Ground state of a quantum graph with one independent loop and ten Dirichlet ends

The wires are AB, AC, BE, CD, EF, FG, FH, FI, GJ, HK, IK, AO, BO, CO, DO, DO, EO, GO, HO, IO, KO of length 1. On each, the Hamiltonian is −d²/dx². At an end marked O, ψ = 0. At the vertices A to K, ψ is continuous and its outgoing slopes add up to zero. Bound the lowest level λ₁.

Bounds are rounded outwards (lower ones down, upper ones up), and the tabulated energies are rounded up. Gaps come from the printed bounds.

The total length is 21, and cutting GJ would isolate a part from O, so rearrangement onto an interval with one free end gives λ₁ ≥ π²/1764 ≥ 0.00559.

The torsion function w solves −w″ = 1. Its vertex values, named after the vertices, obey Σ(own − neighbour's)/ℓ = Σℓ/2, summed over a vertex's wires, of lengths ℓ:

6A − 2B − 2C = 3
−2A + 6B − 2E = 3
−2A + 6C − 2D = 3
−2C + 6D = 3
−2B + 6E − 2F = 3
−E + 4F − G − H − I = 2
−2F + 6G − 2J = 3
−2F + 6H − 2K = 3
−2F + 6I − 2K = 3
−2G + 2J = 1
−2H − 2I + 6K = 3

So (A, B, C, D, E, F, G, H, I, J, K) = (156, 171, 138, 99, 198, 264, 238, 204, 204, 291, 189)/106.

wire | ℓ | w, with x from the first end | maximum | ∫w | ∫w²
AB | 1 | 78/53 + 34x/53 − x²/2 | 1.677 at x = 34/53 | 1.626 | 2.646
AC | 1 | 78/53 + 35x/106 − x²/2 | 1.526 at x = 35/106 | 1.470 | 2.165
BE | 1 | 171/106 + 40x/53 − x²/2 | 1.898 at x = 40/53 | 1.824 | 3.333
CD | 1 | 69/53 + 7x/53 − x²/2 | 1.311 at x = 7/53 | 1.201 | 1.456
EF | 1 | 99/53 + 119x/106 − x²/2 | 2.491 at F | 2.263 | 5.153
FG | 1 | 132/53 + 27x/106 − x²/2 | 2.523 at x = 27/106 | 2.451 | 6.015
FH | 1 | 132/53 − 7x/106 − x²/2 | 2.491 at F | 2.291 | 5.276
FI | 1 | 132/53 − 7x/106 − x²/2 | 2.491 at F | 2.291 | 5.276
GJ | 1 | 119/53 + x − x²/2 | 2.745 at J | 2.579 | 6.671
HK | 1 | 102/53 + 19x/53 − x²/2 | 1.989 at x = 19/53 | 1.937 | 3.755
IK | 1 | 102/53 + 19x/53 − x²/2 | 1.989 at x = 19/53 | 1.937 | 3.755
AO | 1 | 78/53 − 103x/106 − x²/2 | 1.472 at A | 0.819 | 0.853
BO | 1 | 171/106 − 59x/53 − x²/2 | 1.613 at B | 0.890 | 1.010
CO | 1 | 69/53 − 85x/106 − x²/2 | 1.302 at C | 0.734 | 0.682
DO | 1 | 99/106 − 23x/53 − x²/2 | 0.9340 at D | 0.550 | 0.377
DO | 1 | 99/106 − 23x/53 − x²/2 | 0.9340 at D | 0.550 | 0.377
EO | 1 | 99/53 − 145x/106 − x²/2 | 1.868 at E | 1.017 | 1.327
GO | 1 | 119/53 − 185x/106 − x²/2 | 2.245 at G | 1.206 | 1.876
HO | 1 | 102/53 − 151x/106 − x²/2 | 1.925 at H | 1.046 | 1.403
IO | 1 | 102/53 − 151x/106 − x²/2 | 1.925 at I | 1.046 | 1.403
KO | 1 | 189/106 − 68x/53 − x²/2 | 1.783 at K | 0.975 | 1.217

For a positive function, the least value of −w″/w is a lower bound (Barta), so λ₁ ≥ 1/max w ≥ 0.3642. As a trial state, w gives λ₁ ≤ ∫w/∫w² ≈ 30.70/56.03, at most 0.5480.

Grounding one more vertex (ψ = 0 there) gives a lowest level of at most λ₂. The new torsion function peaks at 2.705 for A, 2.629 for B, 2.732 for C, 2.742 for D, 2.392 for E, 3/2 for F, 1.757 for G, 2.351 for H, 2.351 for I, 2.125 for J and 2.503 for K. With F grounded it has A = 4/3, B = 5/4, C = 5/4, D = 11/12, E = 11/12, G = 1, H = 6/7, I = 6/7, J = 3/2, K = 15/14 and peaks at J, so Barta gives λ₂ ≥ 0.666.

With more digits, the energy of w is 30.703/56.028 ≈ 0.54799, and its variance is 21/56.028 − 0.54799² ≈ 0.07452. Temple's bound is 0.54799 − 0.07452/(0.666 − 0.54799), which leaves nothing. Each further step solves −v″ = w and replaces w by v. The table gives its energy and variance, and Temple's bound both with λ₂ ≥ 0.666 and with λ₂ ≥ 0.912, which an exact count of levels proves.

step | upper | variance | lower, with 0.666 | with 0.912 | smaller gap/upper | time so far
1 | 0.5480 | 0.07452 | no bound | 0.3432 | 37% | <1 ms
2 | 0.51174 | 0.00586 | 0.4737 | 0.4970 | 2.9% | 4 ms
3 | 0.5025 | 0.00164 | 0.4924 | 0.4984 | 0.82% | 6 ms
4 | 0.49972 | 0.00048 | 0.4968 | 0.4985 | 0.24% | 9 ms

With the bound on λ₂ at 1.83 times the last energy, this converges slowly. On a wire of length ℓ, a solution of energy k² is fixed by its end values, which allows an exact count. The number of levels below k² is Σ⌊kℓ/π⌋ plus the number of negative Gaussian pivots of the vertex matrix with diagonal Σ cot kℓ and off-diagonals −1/sin kℓ.

Here every kℓ is below π, so only the pivots count.

k | pivots, A to K | count
0.706 | 3.52, 2.84, 2.68, 2.63, 2.62, 3.78, 2.89, 2.75, 2.54, 0.238, 0.0035 | 0
0.7061 | 3.52, 2.84, 2.68, 2.63, 2.62, 3.78, 2.89, 2.75, 2.54, 0.238, −0.00035 | 1

The count alone gives 0.49843 ≤ λ₁ ≤ 0.49858. The iteration's best lower bound is sharper, so in all 0.4985 ≤ λ₁ ≤ 0.49858.